Moment hierarchy for the transverse-field Ising antiferromagnet on the martini lattice with the short diagonals of its nonagons, J = (1, 1, 1, 1), h = 3

Spins 1/2 with Pauli matrices X, Y, Z sit on the infinite martini lattice with the short diagonals of its nonagons. Its 2D cell has four sites (A, B1 to B3), and B1(0,1) is B1 shifted by (0,1) cells. Each cell's 15 bonds form four symmetry classes:
class 1, J₁ = 1: B1–B2, B1–B3, B2–B3 (making triangles)
class 2, J₂ = 1: A–B1(0,1), A–B2(1,0), A–B3 (making three-arm stars)
class 3, J₃ = 1: B1–B2(1,−1), B1–B3(0,−1), B2–B3(−1,0) (short diagonals, making triangles)
class 4, J₄ = 1: A–B1, A–B1(1,0), A–B2, A–B2(0,1), A–B3(1,0), A–B3(0,1) (short diagonals, making a connected net)
H = Σ J ZᵢZⱼ − h Σ Xᵢ counts each bond once, with h = 3. Bound the ground-state energy per site, e.

Bounds and proved ranges are rounded outwards (lower ends down, upper ends up), and a tiny safety margin can shift even round values. Gaps and percentages come from the printed numbers.

Let z₁, z₂, z₃, z₄ be the means of ⟨ZZ⟩ over each class and x(A), x(B) those of ⟨X⟩ over each letter's sites. Then e = 0.75 z₁ + 0.75 z₂ + 0.75 z₃ + 1.5 z₄ − 0.75 x(A) − 2.25 x(B). A site's X term anticommutes with its half of its bonds, of norm 4.5 at an A site and 3.5 at a B site. Their squares add, so e ≥ −(1/4)√(3² + 4.5²) − (3/4)√(3² + 3.5²) ≥ −4.8095.

Any state bounds e from above. These repeat a unit along the given cell vectors, perhaps with commuting or disjoint gates on top, so that interval arithmetic can evaluate them on the infinite lattice.
optimized unit | repeated by | e ≤
four unentangled spins | (1,0) (0,1) | −3.0223
four spins with 15 commuting gates exp(−iθSᶻSᶻ), one a bond, in local axes | (1,0) (0,1) | −3.2098
one 16-site cluster | (2,0) (0,2) | −3.1618
one 16-site cluster joined by three 4-site gates | (2,0) (0,2) | −3.2041

The matrix ⟨P†Q⟩ over any list of operators is positive semidefinite in every state. A ground state averaged over symmetries keeps its energy, so entries can be equated under translations and 6 point operations, and many vanish or coincide by spin symmetries and time reversal. Optimizing over the remaining entries, or moments, is a semidefinite program, whose dual certificate is verified in interval arithmetic. Lists are centred on A and B1, with 1 included, and reach is the sum of an operator's sites' distances from the centre, in bonds. For example, with A, B3, B1, B1(0,1) as sites 0 to 3, the matrix's real part includes
P \ Q | Z₀ | Z₁ | Z₂ | Z₃ | iY₀
Z₀ | 1 | z₂ | z₄ | z₂ | x(A)
Z₁ | z₂ | 1 | z₁ | z₃ | 0
Z₂ | z₄ | z₁ | 1 | ⟨Z₂Z₃⟩ | 0
Z₃ | z₂ | z₃ | ⟨Z₂Z₃⟩ | 1 | 0
iY₀ | x(A) | 0 | 0 | 0 | 1

rung | operators added (how many at each centre) | moments | e ≥ | relative gap to −3.2098 | seconds
1 | X, Y, Z to reach 1 (30+24); H's own bond strings to reach 1 (9+7) | 66 | −3.2994 | 2.8% | <0.1
2 | X, Y, Z to reach 2 (84+84); H's own bond strings to reach 3 (51+45) | 481 | −3.2476 | 1.2% | 0.3
3 | other Pauli strings on bonds to reach 1 (72+56) | 1151 | −3.2390 | 0.91% | 1
4 | X, Y, Z to reach 4 (300+282); H's own bond strings to reach 4 (78+78); other Pauli strings on bonds to reach 2 (168+136) | 4099 | −3.2347 | 0.78% | 30

Starting from rung 3's −3.2390, each group of operators is either dropped or extended by one shell, and the extensions' gains were used to choose rung 4:
operators | e ≥ if dropped | next reach (how many) | moments | e ≥ if extended
X, Y, Z | −3.2988 | 3 (165+171) | 1885 | −3.2360
H's own bond strings | −3.2390 | 4 (78+78) | 1504 | −3.2390
other Pauli strings on bonds | −3.2476 | 2 (168+136) | 1941 | −3.2376
Dropping X, Y, Z costs most, 0.0598 or 205% of that rung's gap. Of the extensions that were run, that of X, Y, Z gains most, 0.003 or 10% of that rung's gap.

Rung 4 raises the −4.8095 found by hand to −3.2347, with a separate certificate that isn't printed. So −3.2347 ≤ e ≤ −3.2098, which is 0.1875 to 0.2124 below the unentangled state's −3.0223. Diagonalizing 16 sites with periods (2,−2) (1,1) gives an uncertified −3.2285. Minimizing and maximizing a mean under rung 3 and e ≤ −3.2098 bounds it too.
symmetry-averaged mean | rung 4, uncertified | best trial state | proved range
z₁ | −0.065 | −0.071 | −0.164 to 0.052
z₂ | −0.095 | −0.070 | −0.217 to 0.007
z₃ | −0.121 | −0.108 | not run
z₄ | −0.151 | −0.109 | not run
x(A) | 0.905 | 0.943 | not run
x(B) | 0.942 | 0.957 | 0.874 to 0.976
ZZ on A–A(1,0) (2 steps) | 0.103 | not run | −0.038 to 0.385
ZZ on A–B1(1,1) (2 steps) | −0.009 | not run | −0.160 to 0.094
ZZ on A–B1(1,−1) (3 steps) | −0.054 | not run | −0.282 to 0.123
ZZ on A–B1(−1,0) (3 steps) | −0.025 | not run | not run
ZZ on A–B1(1,2) (4 steps) | 0.011 | not run | not run

At other values of h, rung 3 and a state with commuting gates, its repeating unit and angles chosen afresh for each row, give these bounds, beside some of the rung's uncertified means:
h | e ≥ | e ≤ | relative gap | x(A) | x(B) | ZZ on A–A(1,0)
0 | −1.2501 | −1.2499 | 0.016% | 0.00 | 0.00 | 0.62
1 | −1.6683 | −1.5331 | 8.8% | 0.43 | 0.65 | 0.60
2 | −2.3599 | −2.2890 | 3.1% | 0.69 | 0.83 | 0.38
4 | −4.1859 | −4.1716 | 0.34% | 0.95 | 0.96 | 0.05
5 | −5.1534 | −5.1451 | 0.16% | 0.97 | 0.98 | 0.03
7 | −7.1145 | −7.1109 | 0.051% | 0.98 | 0.99 | 0.02